Temple–Kato bounds from the top down for a linear rotor in an axial field

(a) A linear rotor has H = L² + V with V = −(1/4) cos θ − (1/4) cos³θ, in units of its rotational constant. E₀ < E₁ < … are its levels among functions of θ alone. Starting from a crude lower bound on E₂, enclose E₁ and then E₀.
(b) As in (a), with V = −(1/2) cos θ − (1/4) cos³θ.
(c) As in (a), with V = −2 cos θ − (1/4) cos³θ.

Bounds are rounded outwards (lower ones down, upper ones up), and energy variances are rounded up. Gaps and percentages come from the rounded numbers as printed.

(a) Here ∇²ψ = ψ″ + ψ′ cot θ, with weight sin θ. With c = cos θ ∈ [−1, 1], V = −c³/4 − c/4.

Without V, level n is n(n + 1). Since
  V + 1/2 = −c³/4 − c/4 + 1/2 = (1 − c)[(1/4)(c + 1/2)² + 7/16] ≥ 0
min–max gives E₂ ≥ 6 − 1/2 = 11/2.

Write η for a state's mean energy and σ² for its variance. For χ = −1/10 + c + c²/10, (H − 2)χ = −c⁵/40 − c⁴/4 + 3c²/20 + c/40. Averaging over the normalized measure, ⟨cⁿ⁺²⟩/⟨cⁿ⟩ = (n + 1)/(n + 3) and odd moments vanish, so ⟨c²⟩ = 1/3, ⟨c⁴⟩ = 1/5, ⟨c⁶⟩ = 1/7, ⟨c⁸⟩ = 1/9 and ⟨c¹⁰⟩ = 1/11. Then
  ‖χ‖² = ⟨c⁴/100 + c³/5 + 49c²/50 − c/5 + 1/100⟩ = 1/500 + 49/150 + 1/100 = 127/375
  (χ, (H − 2)χ) = ⟨−c⁷/400 − c⁶/20 − 99c⁵/400 + c⁴/25 + 61c³/400 + c²/100 − c/400⟩ = −1/140 + 1/125 + 1/300 = 11/2625
  ‖(H − 2)χ‖² = ⟨c¹⁰/1600 + c⁹/80 + c⁸/16 − 3c⁷/400 − 61c⁶/800 − c⁵/80 + 9c⁴/400 + 3c³/400 + c²/1600⟩ = 1/17600 + 1/144 − 61/5600 + 9/2000 + 1/4800 = 283/346500
so η₁ = 2 + (11/2625)/(127/375) = 1789/889 and σ₁² = (283/346500)/(127/375) − (11/889)² < 0.00226. As (H − E₁)(H − 11/2) ≥ 0, E₁ ≥ 1789/889 − 0.00226/(11/2 − 1789/889) > 2.01172.

Now E₁ ≥ 2 serves in Temple's inequality for the lowest level. For ψ = 1 + c/6, Hψ = −c⁴/24 − c³/4 − c²/24 + c/12. With the same moments,
  ‖ψ‖² = ⟨c²/36 + c/3 + 1⟩ = 1/108 + 1 = 109/108
  (ψ, Hψ) = ⟨−c⁵/144 − c⁴/12 − 37c³/144 − c²/36 + c/12⟩ = −1/60 − 1/108 = −7/270
  ‖Hψ‖² = ⟨c⁸/576 + c⁷/48 + 19c⁶/288 + c⁵/72 − 23c⁴/576 − c³/144 + c²/144⟩ = 1/5184 + 19/2016 − 23/2880 + 1/432 = 179/45360
so η = (−7/270)/(109/108) = −14/545 and σ² = (179/45360)/(109/108) − (14/545)² < 0.00326. Thus E₀ ≥ −14/545 − 0.00326/(2 + 14/545) > −0.02730.

Since E₀ ≤ −14/545, also (H + 14/545)(H − E₁) ≥ 0, and χ gives Kato's E₁ ≤ 1789/889 + 0.00226/(1789/889 + 14/545) < 2.01349.

So −0.02730 ≤ E₀ ≤ −0.02568, a gap of 0.34% of the zero-point energy (0.473). Numerically (uncertified) E₀ ≈ −0.026568. On the same scale the lower bound misses it by 0.15%, and the upper by 0.19%. The interval 2.01172 ≤ E₁ ≤ 2.01349, around the numerical 2.012023, is 0.087% of the numerical spacing.

(b) With c = cos θ ∈ [−1, 1], V = −c³/4 − c/2.

Without V, level n is n(n + 1). Since
  V + 3/4 = −c³/4 − c/2 + 3/4 = (1 − c)[(1/4)(c + 1/2)² + 11/16] ≥ 0
min–max gives E₂ ≥ 6 − 3/4 = 21/4.

For χ = −1/6 + c + c²/6, (H − 2)χ = −c⁵/24 − c⁴/4 − c³/24 + c²/6 + c/12. Averaging over the normalized measure, ⟨cⁿ⁺²⟩/⟨cⁿ⟩ = (n + 1)/(n + 3) and odd moments vanish, so ⟨c²⟩ = 1/3, ⟨c⁴⟩ = 1/5, ⟨c⁶⟩ = 1/7, ⟨c⁸⟩ = 1/9 and ⟨c¹⁰⟩ = 1/11. Then
  ‖χ‖² = ⟨c⁴/36 + c³/3 + 17c²/18 − c/3 + 1/36⟩ = 1/180 + 17/54 + 1/36 = 47/135
  (χ, (H − 2)χ) = ⟨−c⁷/144 − c⁶/12 − c⁵/4 + c⁴/36 + 3c³/16 + c²/18 − c/72⟩ = −1/84 + 1/180 + 1/54 = 23/1890
  ‖(H − 2)χ‖² = ⟨c¹⁰/576 + c⁹/48 + 19c⁸/288 + c⁷/144 − 17c⁶/192 − c⁵/18 + c⁴/48 + c³/36 + c²/144⟩ = 1/6336 + 19/2592 − 17/1344 + 1/240 + 1/432 = 659/498960
so η₁ = 2 + (23/1890)/(47/135) = 1339/658 and σ₁² = (659/498960)/(47/135) − (23/658)² < 0.00258. As (H − E₁)(H − 21/4) ≥ 0, E₁ ≥ 1339/658 − 0.00258/(21/4 − 1339/658) > 2.03415.

Now E₁ ≥ 2 serves in Temple's inequality for the lowest level. For ψ = 1 + c/3, Hψ = −c⁴/12 − c³/4 − c²/6 + c/6. With the same moments,
  ‖ψ‖² = ⟨c²/9 + 2c/3 + 1⟩ = 1/27 + 1 = 28/27
  (ψ, Hψ) = ⟨−c⁵/36 − c⁴/6 − 11c³/36 − c²/9 + c/6⟩ = −1/30 − 1/27 = −19/270
  ‖Hψ‖² = ⟨c⁸/144 + c⁷/24 + 13c⁶/144 + c⁵/18 − c⁴/18 − c³/18 + c²/36⟩ = 1/1296 + 13/1008 − 1/90 + 1/108 = 67/5670
so η = (−19/270)/(28/27) = −19/280 and σ² = (67/5670)/(28/27) − (19/280)² < 0.00679. Thus E₀ ≥ −19/280 − 0.00679/(2 + 19/280) > −0.07115.

Since E₀ ≤ −19/280, also (H + 19/280)(H − E₁) ≥ 0, and χ gives Kato's E₁ ≤ 1339/658 + 0.00258/(1339/658 + 19/280) < 2.03619.

So −0.07115 ≤ E₀ ≤ −0.06785, a gap of 0.48% of the zero-point energy (0.681). Numerically (uncertified) E₀ ≈ −0.068962. On the same scale the lower bound misses it by 0.32%, and the upper by 0.16%. The interval 2.03415 ≤ E₁ ≤ 2.03619, around the numerical 2.034770, is 0.097% of the numerical spacing.

(c) With c = cos θ ∈ [−1, 1], V = −c³/4 − 2c.

Without V, level n is n(n + 1). Since
  V + 9/4 = −c³/4 − 2c + 9/4 = (1 − c)[(1/4)(c + 1/2)² + 35/16] ≥ 0
min–max gives E₂ ≥ 6 − 9/4 = 15/4.

For χ = −1/2 + c + c²/2, (H − 2)χ = −c⁵/8 − c⁴/4 − 7c³/8 + c. Averaging over the normalized measure, ⟨cⁿ⁺²⟩/⟨cⁿ⟩ = (n + 1)/(n + 3) and odd moments vanish, so ⟨c²⟩ = 1/3, ⟨c⁴⟩ = 1/5, ⟨c⁶⟩ = 1/7, ⟨c⁸⟩ = 1/9 and ⟨c¹⁰⟩ = 1/11. Then
  ‖χ‖² = ⟨c⁴/4 + c³ + c²/2 − c + 1/4⟩ = 1/20 + 1/6 + 1/4 = 7/15
  (χ, (H − 2)χ) = ⟨−c⁷/16 − c⁶/4 − 5c⁵/8 − 3c⁴/4 + 15c³/16 + c² − c/2⟩ = −1/28 − 3/20 + 1/3 = 31/210
  ‖(H − 2)χ‖² = ⟨c¹⁰/64 + c⁹/16 + 9c⁸/32 + 7c⁷/16 + 33c⁶/64 − c⁵/2 − 7c⁴/4 + c²⟩ = 1/704 + 1/32 + 33/448 − 7/20 + 1/3 = 1657/18480
so η₁ = 2 + (31/210)/(7/15) = 227/98 and σ₁² = (1657/18480)/(7/15) − (31/98)² < 0.0921. As (H − E₁)(H − 15/4) ≥ 0, E₁ ≥ 227/98 − 0.0921/(15/4 − 227/98) > 2.2520.

Now E₁ ≥ 9/4 serves in Temple's inequality for the lowest level. For ψ = 1 + c + c²/3, (H + 1)ψ = −c⁵/12 − c⁴/4 − 11c³/12 + c²/3 + c + 1/3. With the same moments,
  ‖ψ‖² = ⟨c⁴/9 + 2c³/3 + 5c²/3 + 2c + 1⟩ = 1/45 + 5/9 + 1 = 71/45
  (ψ, (H + 1)ψ) = ⟨−c⁷/36 − c⁶/6 − 23c⁵/36 − 19c⁴/18 − c³/4 + 13c²/9 + 4c/3 + 1/3⟩ = −1/42 − 19/90 + 13/27 + 1/3 = 548/945
  ‖(H + 1)ψ‖² = ⟨c¹⁰/144 + c⁹/24 + 31c⁸/144 + 29c⁷/72 + 73c⁶/144 − 7c⁵/6 − 17c⁴/9 + c³/18 + 11c²/9 + 2c/3 + 1/9⟩ = 1/1584 + 31/1296 + 73/1008 − 17/45 + 11/27 + 1/9 = 118609/498960
so η = −1 + (548/945)/(71/45) = −943/1491 and σ² = (118609/498960)/(71/45) − (548/1491)² < 0.0156. Thus E₀ ≥ −943/1491 − 0.0156/(9/4 + 943/1491) > −0.6379.

Since E₀ ≤ −943/1491, also (H + 943/1491)(H − E₁) ≥ 0, and χ gives Kato's E₁ ≤ 227/98 + 0.0921/(227/98 + 943/1491) < 2.3476.

So −0.6379 ≤ E₀ ≤ −0.6324, a gap of 0.34% of the zero-point energy (1.62). Numerically (uncertified) E₀ ≈ −0.63385. On the same scale the lower bound misses it by 0.25%, and the upper by 0.090%. The interval 2.2520 ≤ E₁ ≤ 2.3476, around the numerical 2.30364, is 3.3% of the numerical spacing.